The 4dπ level of BBe⁸⁺ at R = 3 bohr

An electron in ℝ³ has H = −½Δ − 5/r_A − 4/r_B in atomic units, with A and B fixed 3 apart. In ξ = (r_A+r_B)/3 and η = (r_B−r_A)/3, 4dπ has axial angular momentum m = 1, one node in ξ and one node in η. We enclose the 4dπ eigenvalue E.

Bounds are rounded outwards (lower ones down, upper ones up). Gaps and percentages come from the printed numbers, unless stated otherwise.

At R = 0 the level is the 4d state of charge 9, at −81/32. 3pπ and 4dπ never cross, so at large R they end at −25/18 (n = 3 on A) and −8/9 (n = 3 on B), 4dπ with parabolic numbers n₁ = 1, n₂ = 0.

With E = −(2/9)p², 2r_Ar_B(H−E) splits into
X = −∂(ξ²−1)∂ + 1/(ξ²−1) + p²(ξ²−1) − 27ξ on ξ > 1 and Y = −∂(1−η²)∂ + 1/(1−η²) + p²(1−η²) − 3η on |η| < 1.
Let α be X's second eigenvalue, and β Y's second. Both grow with p, and they cancel at the p of 4dπ. So any p and λ with α ≥ λ ≥ −β prove E ≥ −(2/9)p², and the reverse inequalities prove the reverse.

For a lower bound take p = 3.1 and λ = −11.6, and put ν = 27/2p = 135/31 and x = 6.2(ξ−1). Expand in Laguerre functions, f = √x e^(−x/2) Σ cₖLₖ⁽¹⁾(x), whose squared norms go as the binomials C(k+1,1). X is the diagonal 12.4(k+1) − ν(ν−1) − 27, plus D†D with D = x d/dx + x/2 − 104/31, minus 3.1/(x+12.4). D†D is a sum of squares that link neighbouring k. The last term is −1/4 plus more squares, since f²x/(x+12.4) is the minimum of (f−d)² + xd²/12.4 over a second series d with coefficients dₖ. Dropping the squares that reach k ≥ 3 can only lower X + 11.6. It leaves a diagonal tail ≥ 19.3 and this form, exact in the proof and rounded here:
−17.86c₀² − 10.92c₁² + 20.82c₂² + (2.855c₀ + 2c₁)² + 2(1.855c₁ + 3c₂)² + 0.25(c₀ − d₀)² + 0.5(c₁ − d₁)² + 0.75(c₂ − d₂)² + 0.04032(d₀ − d₁)² + 0.1210(d₁ − d₂)².
Gaussian elimination, here and below on the exact form, gives the pivots 0.290 (d₀), −9.67 (c₀), 0.656 (d₁), 3.42 (c₁), 0.846 (d₂), 3.11 (c₂). Each negative one counts an eigenvalue under λ, and with one negative pivot, α ≥ −11.6.

On series Σ (2l+1)uₗPₗ⁽¹⁾(η) of associated Legendre functions, Y − 11.6 has the form Σ C(l+1,2)[(2l+1)(l²+l−14.6)uₗ² + 3(l+2)(uₗ−uₗ₊₁)² + 9.61(l+2)(l+3)(uₗ−uₗ₊₂)²/(2l+3)]. Dropping the squares that reach l ≥ 6 leaves a tail ≥ 27.4 and this symmetric 5×5 band matrix:
l | diagonal | to l+1 | to l+2 | pivot
1 | −5.736 | −9 | −23.06 | −5.74
2 | −1.629 | −36 | −82.37 | 12.5
3 | 232.1 | −90 | −192.2 | 325
4 | 838.4 | −180 | – | 271
5 | 2913 | – | – | 2600
With one negative pivot, β ≥ 11.6 and E ≥ −(2/9)(3.1)² ≥ −2.136.

For an upper bound keep every square, but set the coefficients with k ≥ 3 or l ≥ 6 to zero, which can only raise α and β. At p = 3.06, λ = −11.9 and ν = 75/17, X + 11.9 gives
−18.16c₀² − 11.84c₁² + 18.95c₂² + (2.912c₀ + 2c₁)² + 2(1.912c₁ + 3c₂)² + 3(0.9118c₂)² + 0.25(c₀ − d₀)² + 0.5(c₁ − d₁)² + 0.75(c₂ − d₂)² + 0.04085(d₀ − d₁)² + 0.1225(d₁ − d₂)² + 0.2451d₂²,
with pivots 0.291 (d₀), −9.65 (c₀), 0.658 (d₁), 3.07 (c₁), 1.09 (d₂), −2.83 (c₂), so α < −11.9. Y − 11.9 gives Σ C(l+1,2)[(2l+1)(l²+l−14.9)uₗ² + 3(l+2)(uₗ−uₗ₊₁)² + 9.3636(l+2)(l+3)(uₗ−uₗ₊₂)²/(2l+3)]:
l | diagonal | to l+1 | to l+2 | pivot
1 | −7.227 | −9 | −22.47 | −7.23
2 | −8.241 | −36 | −80.26 | 2.97
3 | 213.9 | −90 | −187.3 | 262
4 | 1167 | −180 | – | −1364
5 | 3779 | – | – | 3762
With 2 negative pivots, β < 11.9 and E < −2.080.

Keeping N Laguerre and L Legendre terms, and tuning p, gives these bounds on E. The spreads are the distances between the two bounds on α, and on β, at the true p.
N | L | α spread | β spread | lower | upper | gap/(−E) | time
0 | 0 | – | – | −3.60 | none | – | 6 ms
3 | 3 | 0.08 | 3 | −2.36 | −2.07 | 14% | 6 ms
3 | 5 | 0.08 | 0.1 | −2.115 | −2.099 | 0.76% | 7 ms
4 | 7 | 1×10⁻⁵ | 0.0004 | −2.101876 | −2.101840 | 0.0017% | 8 ms
4 | 9 | 1×10⁻⁵ | 6×10⁻⁷ | −2.10184245 | −2.10184151 | 4.5×10⁻⁵% | 7 ms
5 | 9 | 1×10⁻⁷ | 6×10⁻⁷ | −2.101841896 | −2.101841844 | 2.5×10⁻⁶% | 8 ms
The first row, with no squares, solves 8p + 13.5/p − 182.25/p² = 24.25. With long cuts but one whole group of squares omitted, the bound is −2.74 without p²(1−η²) (30% too low), −2.48 without D†D (18% too low), −2.42 without 3(1−η) (15% too low) and −2.1063 without the differences of the dₖ (0.21% too low).

Uncertified, the eigenfunctions of X and Y for 4dπ have ⟨ξ⟩ = 1.713, ⟨ξ²⟩ = 3.290, ⟨η⟩ = −0.343 and ⟨η²⟩ = 0.405. So ⟨1/r_A⟩ = (2/3)(1.713 − 0.343)/(3.290 − 0.405) = 0.317, ⟨1/r_B⟩ = (2/3)(1.713 + 0.343)/(3.290 − 0.405) = 0.475. Their unrounded values give ⟨−½Δ⟩ = 1.38 and, by the virial theorem, dE/dR = 0.24.

Stretching BBe⁸⁺ in 4dπ, cuts that reach a gap of 0.01% before rounding give:
R | p | N | L | E
1.5 | 1.7 | 4 | 6 | [−2.4738, −2.4737]
3 | 3.1 | 4 | 6 | [−2.1020, −2.1018]
5 | 4.6 | 4 | 8 | [−1.7158, −1.7157]
8 | 6.8 | 4 | 10 | [−1.4353, −1.4352]
12 | 9.6 | 4 | 11 | [−1.2685, −1.2683]
25 | 18 | 4 | 16 | [−1.0800, −1.0799]